Eleven strictly correlated electrons in a three-dimensional harmonic dot

In continuous three-dimensional space, eleven electrons have the angle-averaged density ρ of oscillator orbitals of unit length. By radial nodes and angular momentum, the occupations are 2 in (0, 0), 6 in (0, 1), 2 in (1, 0) and 1 in (0, 2). Pairs at distance d repel with w = 1/d. V is the least mean repulsion of any plan, a joint distribution of the 11 positions with density ρ.

Bounds on V are rounded outwards (lower ones down, upper ones up), and percentages come from the printed numbers unless stated otherwise. Each ⟨1/r⟩_k is rounded up.

A simple plan puts electron k in the k-th concentric shell of unit charge, in a random direction. By Newton's theorem it sees the inner ones as central charges, so V ≤ Σ(k − 1)⟨1/r⟩_k ≤ 1·1.23 + 2·0.983 + 3·0.843 + 4·0.748 + 5·0.675 + 6·0.615 + 7·0.563 + 8·0.514 + 9·0.463 + 10·0.390 ≤ 32.0.

Upper bounds. The mean number N(r) within r is 1, 2, … at r = 0.700, 0.928, 1.11, 1.27, 1.41, 1.56, 1.70, 1.86, 2.05, 2.31. Cut ρ into 2200 thin shells of equal weight, deal them into 200 equally likely configurations, optimize each one's angles and rotate it at random. Placing electrons at N(r) = t, 1 + t, 2 + t, … for 0 < t < 1 gives V ≤ 26.981, the zigzag t, 2 − t, 2 + t, 4 − t, 4 + t, … gives 26.928, and annealing the deal gives 26.918 (6 s).

Lower bounds. Suppose w ≥ g = u(r) + u(r′) + Σ_{l≤L} K_l(r, r′) P_l(cos θ) at all radii and mutual angles θ, where each kernel K_l is positive semidefinite. Summed over all pairs and self-pairs, its term is a sum of squared multipole moments, which average at least those of ρ (zero for l > 0). So V ≥ 10∫ρu + ½∬ρρK₀ − ½Σ∫ρK_l(r, r). A semidefinite program finds g in 20 radial splines, and interval arithmetic checks it everywhere, lowering it slightly where needed. Gaps to the best plan are relative to its repulsion:
L | unknowns | V ≥ | gap | time | g at r = r′ = 1.5
0 | 210 | 19.871 | 26% | 4 s | 0.333
1 | 420 | 25.607 | 4.9% | 6 s | 0.470 + 0.201 cos θ
2 | 630 | 26.604 | 1.2% | 9 s | 0.511 + 0.262 cos θ + 0.084 P₂
3 | 840 | 26.885 | 0.12% | 9 s | 0.537 + 0.310 cos θ + 0.139 P₂ + 0.042 P₃
4 | 1050 | 26.886 | 0.12% | 10 s | 0.539 + 0.314 cos θ + 0.144 P₂ + 0.046 P₃ + 0.002 P₄

So 26.886 ≤ V ≤ 26.918. What follows is uncertified. In the best plan, multipole fluctuations account for 4% of the unrounded gap (l = 1), 6% (l = 2), 5% (l = 3) and 3% (l = 4). The rest is any other l, w − g on the plan's pairs, and discretization.

The bound's derivative approximates the Kantorovich potential v = δV/δρ; a trap −v would balance the repulsion. The last three columns are averages over the best plan, for an electron at r and for the count within r:
r | N(r) | ρ | v − v(2.8) | r² × outward force | distance to nearest neighbour | count's variance
0.39 | 0.20 | 0.78 | 3.78 | 0.15 | 1.3 | 0.16
0.58 | 0.61 | 0.66 | 3.55 | 0.46 | 1.3 | 0.24
0.86 | 1.67 | 0.50 | 3.11 | 1.33 | 1.3 | 0.28
1.1 | 2.95 | 0.39 | 2.66 | 2.35 | 1.3 | 0.29
1.2 | 3.57 | 0.35 | 2.46 | 2.83 | 1.3 | 0.28
1.4 | 4.92 | 0.28 | 2.07 | 3.77 | 1.4 | 0.51
1.6 | 6.31 | 0.21 | 1.70 | 4.69 | 1.5 | 0.26
1.7 | 6.99 | 0.18 | 1.52 | 5.11 | 1.6 | 0.29
1.9 | 8.24 | 0.13 | 1.18 | 5.86 | 1.6 | 0.86
2.1 | 9.25 | 0.079 | 0.870 | 6.50 | 1.7 | 0.47
2.5 | 10.46 | 0.023 | 0.335 | 7.49 | 1.9 | 0.25
2.8 | 10.82 | 0.0073 | 0 | 8.03 | 2.3 | 0.14

How closely the rounded series for g follow w at r = r′ = 1.5:
θ | w | L = 1 | L = 2 | L = 4
15° | 2.554 | 0.664 | 0.840 | 1.010
30° | 1.288 | 0.644 | 0.790 | 0.916
45° | 0.871 | 0.612 | 0.717 | 0.788
60° | 0.667 | 0.571 | 0.632 | 0.657
75° | 0.548 | 0.522 | 0.545 | 0.547
90° | 0.471 | 0.470 | 0.469 | 0.468
105° | 0.420 | 0.418 | 0.410 | 0.416
120° | 0.385 | 0.370 | 0.370 | 0.384
150° | 0.345 | 0.296 | 0.337 | 0.342
180° | 0.333 | 0.269 | 0.333 | 0.325

Each program's dual is a relaxed pair distribution. In any plan 11 + 2⟨Σ_{i<j} P_l(cos θ)⟩ is a mean square, but these distributions need to keep it nonnegative only for l ≤ L:
l | L = 1 | L = 2 | L = 4 | plan
1 | 0.3 | 0.1 | 0.02 | 0.04
2 | −40 | 1.5 | 1.4 | 1.5
3 | 26 | −28 | 1.1 | 0.8
4 | 43 | 52 | 0.9 | 2.3
5 | −6 | 1.3 | 35 | 36
6 | −10 | 29 | 11 | 11

Some of the plan's configurations, as radii and angles from the outermost, with their repulsion before rounding:
2.9 at 0°, 1.7 at 89°, 1.7 at 89°, 1.7 at 88°, 1.6 at 134°, 1.6 at 133°, 1.6 at 133°, 1.1 at 53°, 1.1 at 52°, 1.1 at 52°, 0.31 at 179°: repulsion 27.0
2.7 at 0°, 2.0 at 144°, 2.0 at 80°, 1.8 at 100°, 1.7 at 85°, 1.4 at 124°, 1.4 at 133°, 1.2 at 58°, 1.0 at 58°, 0.87 at 46°, 0.45 at 142°: repulsion 26.9
2.3 at 0°, 2.2 at 141°, 2.1 at 79°, 1.9 at 110°, 1.5 at 76°, 1.5 at 118°, 1.3 at 136°, 1.3 at 62°, 1.0 at 64°, 0.78 at 47°, 0.54 at 141°: repulsion 26.9
2.4 at 0°, 2.2 at 141°, 2.1 at 141°, 1.9 at 74°, 1.6 at 74°, 1.5 at 76°, 1.3 at 81°, 1.2 at 82°, 0.91 at 133°, 0.79 at 133°, 0.61 at 4°: repulsion 26.9
2.4 at 0°, 2.4 at 153°, 2.0 at 76°, 1.9 at 118°, 1.6 at 77°, 1.4 at 107°, 1.3 at 65°, 1.1 at 135°, 1.1 at 67°, 0.71 at 33°, 0.67 at 135°: repulsion 26.8